Ground-state bootstrap of a ring of quartic oscillators

On the whole of ℝ⁴, with ħ = 1, H = ½(p_x² + p_y² + p_z² + p_w²) + V and
  V = 0.5(x² + y² + z² + w²) + 0.5(x⁴ + y⁴ + z⁴ + w⁴) + 0.25(x − w)⁴ + 0.5(xy + yz + zw) + 0.1(x + y + z + w).
Bound the ground energy E₀ on both sides.

Bounds, including derived ones, are rounded outwards (lower ones down, upper ones up). Widths, growth factors and percentages come from the printed numbers, and keep two significant digits.

Expanded, V = 0.75x⁴ − x³w + 1.5x²w² − xw³ + 0.5y⁴ + 0.5z⁴ + 0.75w⁴ + 0.5x² + 0.5xy + 0.5y² + 0.5yz + 0.5z² + 0.5zw + 0.5w² + 0.1x + 0.1y + 0.1z + 0.1w. The ground state is invariant under (x, y, z, w) → (w, z, y, x). The partial derivatives of V are
  V_x = 3x³ − 3x²w + 3xw² − w³ + x + 0.5y + 0.1
  V_y = 2y³ + 0.5x + y + 0.5z + 0.1
  V_z = 2z³ + 0.5y + z + 0.5w + 0.1
  V_w = −x³ + 3x²w − 3xw² + 3w³ + 0.5z + w + 0.1
Stationarity, ⟨[H, O]⟩ = 0, gives
  O = xp_x: ⟨p_x²⟩ = 3⟨x⁴⟩ − 3⟨x³w⟩ + 3⟨x²w²⟩ − ⟨xw³⟩ + ⟨x²⟩ + 0.5⟨xy⟩ + 0.1⟨x⟩
  O = yp_y: ⟨p_y²⟩ = 2⟨y⁴⟩ + 0.5⟨xy⟩ + ⟨y²⟩ + 0.5⟨yz⟩ + 0.1⟨y⟩
  O = p_x: 3⟨x³⟩ − 3⟨x²w⟩ + 3⟨xw²⟩ − ⟨w³⟩ + ⟨x⟩ + 0.5⟨y⟩ + 0.1 = 0
  O = p_y: 2⟨y³⟩ + 0.5⟨x⟩ + ⟨y⟩ + 0.5⟨z⟩ + 0.1 = 0
  O = xp_y − yp_x: −3⟨x³y⟩ + 3⟨x²yw⟩ + 2⟨xy³⟩ − 3⟨xyw²⟩ + ⟨yw³⟩ + 0.5⟨x²⟩ + 0.5⟨xz⟩ − 0.5⟨y²⟩ + 0.1⟨x⟩ − 0.1⟨y⟩ = 0
  O = xp_z − zp_x: −3⟨x³z⟩ + 3⟨x²zw⟩ + 2⟨xz³⟩ − 3⟨xzw²⟩ + ⟨zw³⟩ + 0.5⟨xy⟩ + 0.5⟨xw⟩ − 0.5⟨yz⟩ + 0.1⟨x⟩ − 0.1⟨z⟩ = 0
So E₀ = ⟨ε⟩, with ε = 2.25x⁴ − 3x³w + 4.5x²w² − 3xw³ + 1.5y⁴ + 1.5z⁴ + 2.25w⁴ + x² + xy + y² + yz + z² + zw + w² + 0.15x + 0.15y + 0.15z + 0.15w.

Every state has ⟨O†O⟩ ≥ 0, and the ground state also has ⟨O†[H, O]⟩ ≥ 0, as O cannot lower its energy. For O = ∂_x + W, with a polynomial W, these are ⟨P⟩ ≥ 0 and ⟨N⟩ ≥ 0, where
  P = xV_x + W² − W_x, N = ½V_xx − 2WV_x + 0.5|∇W|², and likewise in the other variables.

From below:
  O = ∂_x + 0.1 + 1.6x + 0.2y − 0.2w: P₁ = 3x⁴ − 3x³w + 3x²w² − xw³ + 3.56x² + 1.14xy − 0.64xw + 0.04y² − 0.08yw + 0.04w² + 0.42x + 0.04y − 0.04w − 1.59
  O = ∂_y + 0.2x + 1.3y + 0.2z: P₂ = 2y⁴ + 0.04x² + 1.02xy + 0.08xz + 2.69y² + 1.02yz + 0.04z² + 0.1y − 1.3
  O = ∂_z + 0.2y + 1.3z + 0.2w: P₃ = 2z⁴ + 0.04y² + 1.02yz + 0.08yw + 2.69z² + 1.02zw + 0.04w² + 0.1z − 1.3
  O = ∂_w + 0.1 − 0.2x + 0.2z + 1.6w: P₄ = −x³w + 3x²w² − 3xw³ + 3w⁴ + 0.04x² − 0.08xz − 0.64xw + 0.04z² + 1.14zw + 3.56w² − 0.04x + 0.04z + 0.42w − 1.59
  ε − 0.5P₁ − 0.5P₂ − 0.5P₃ − 0.5P₄ = 0.75x⁴ − x³w + 1.5x²w² − xw³ + 0.5y⁴ + 0.5z⁴ + 0.75w⁴ − 0.82x² − 0.08xy + 0.64xw − 0.385y² − 0.02yz − 0.385z² − 0.08zw − 0.82w² − 0.04x + 0.08y + 0.08z − 0.04w + 2.89
This is 2.33 plus a sum of squares, whose exact Gram matrix has size 10.
Hence E₀ ≥ 2.33.

From above:
  O = ∂_x + 2.4x − 0.1w: N₅ = −14.4x⁴ + 15x³w − 15x²w² + 5.4xw³ − 0.2w⁴ − 0.3x² − 2.4xy − 2.8xw + 0.1yw + 1.5w² − 0.48x + 0.02w + 3.385
  O = ∂_y + 2.1y: N₆ = −8.4y⁴ − 2.1xy − 1.2y² − 2.1yz − 0.42y + 2.705
  O = ∂_z + 2.1z: N₇ = −8.4z⁴ − 2.1yz − 1.2z² − 2.1zw − 0.42z + 2.705
  O = ∂_w − 0.1x + 2.4w: N₈ = −0.2x⁴ + 5.4x³w − 15x²w² + 15xw³ − 14.4w⁴ + 1.5x² + 0.1xz − 2.8xw − 2.4zw − 0.3w² + 0.02x − 0.48w + 3.385
  −ε − 0.21N₅ − 0.25N₆ − 0.25N₇ − 0.21N₈ + 0.02V_x + 0.01V_y + 0.01V_z + 0.02V_w = 0.816x⁴ − 1.284x³w + 1.8x²w² − 1.284xw³ + 0.6y⁴ + 0.6z⁴ + 0.816w⁴ + 0.04x³ + 0.02y³ + 0.02z³ + 0.04w³ − 1.252x² + 0.029xy − 0.021xz + 1.176xw − 0.7y² + 0.05yz − 0.021yw − 0.7z² + 0.029zw − 1.252w² − 0.0284x − 0.02y − 0.02z − 0.0284w − 2.7682
This is −3.84 plus a sum of squares, whose exact Gram matrix has size 10.
Hence E₀ ≤ 3.84.

Give weight 1 to x, y, z and w and weight 2 to each momentum. Both conditions, for all O up to a total weight, and stationarity, for products of two such O, form a semidefinite program in the moments. Its least and greatest ⟨H⟩ bound E₀, and its duals are checked exactly. The width between the bounds is relative to the zero-point energy, E₀ − min V ≈ 2.96.

constraints | free moments | lower | upper | width | seconds
⟨V⟩ with position moments only | 37 | −0.0120 | none | — | 0.04
weight 2, without ⟨O†[H, O]⟩ ≥ 0 | 33 | 2.49 | none | — | 0.07
weight 2 (19 operators) | 53 | 2.49 | 3.69 | 0.41 | 0.1
weight 3 (55 operators) | 205 | 2.9437 | 2.987 | 0.015 | 6

Trial states give E₀ ≤ 3.001 (Hartree product) and E₀ ≤ 2.9467 (15 oscillator states a variable). The bootstrap's upper bound passes the first at weight 3.

With constraints left out at weight 3, each bound's distance from the opposite end of the best interval, [2.9437, 2.9467], grows by the factor in brackets:

restriction | lower | upper
momenta appear in no product | 2.9371 (×3.2) | 3.61 (×15)
⟨O†O⟩ only without momenta | 1.41 (×510) | 3.64 (×16)
⟨O†O⟩ only to weight 2 | 2.49 (×150) | 3.69 (×17)
no O of weight 3 acts on x or w | 2.71 (×79) | 3.32 (×8.7)
no O of weight 3 acts on y or z | 2.72 (×76) | 3.35 (×9.4)

The same constraints bound other means. The further columns are uncertified.

mean of | certified at weight 3 | a loose optimum at weight 2, without ⟨O†[H, O]⟩ ≥ 0 | Hartree product state
x | [−0.0392, −0.0303] | −0.030 | −0.036
y | [−0.0312, −0.0212] | −0.022 | −0.026
x² | [0.2680, 0.2747] | 0.32 | 0.26
y² | [0.3045, 0.3145] | 0.39 | 0.31
xy | [−0.0260, −0.0187] | −0.042 | 0.00093
yw | [−0.0057, 0.0017] | 0.0017 | 0.00093
x⁴ | [0.2080, 0.2164] | 0.12 | 0.18
p_x² | [0.961, 0.978] | 0.80 | 0.99

The covariance of x and y is in [−0.0273, −0.0193], so they are anticorrelated. O = −0.18x + y − z + 0.18w has zero mean, ⟨O[H, O]⟩ ≤ 1.0325 and ⟨O²⟩ ≥ 0.6887, so E₁ − E₀ ≤ 1.500 (diagonalization gives 1.446). A Gaussian with variances 0.25, 0.3, 0.3 and 0.25, centred at (−0.03, −0.03, −0.03, −0.03), gives E₀ ≤ 3.0225, above the best upper bound by 2.6% of the zero-point energy.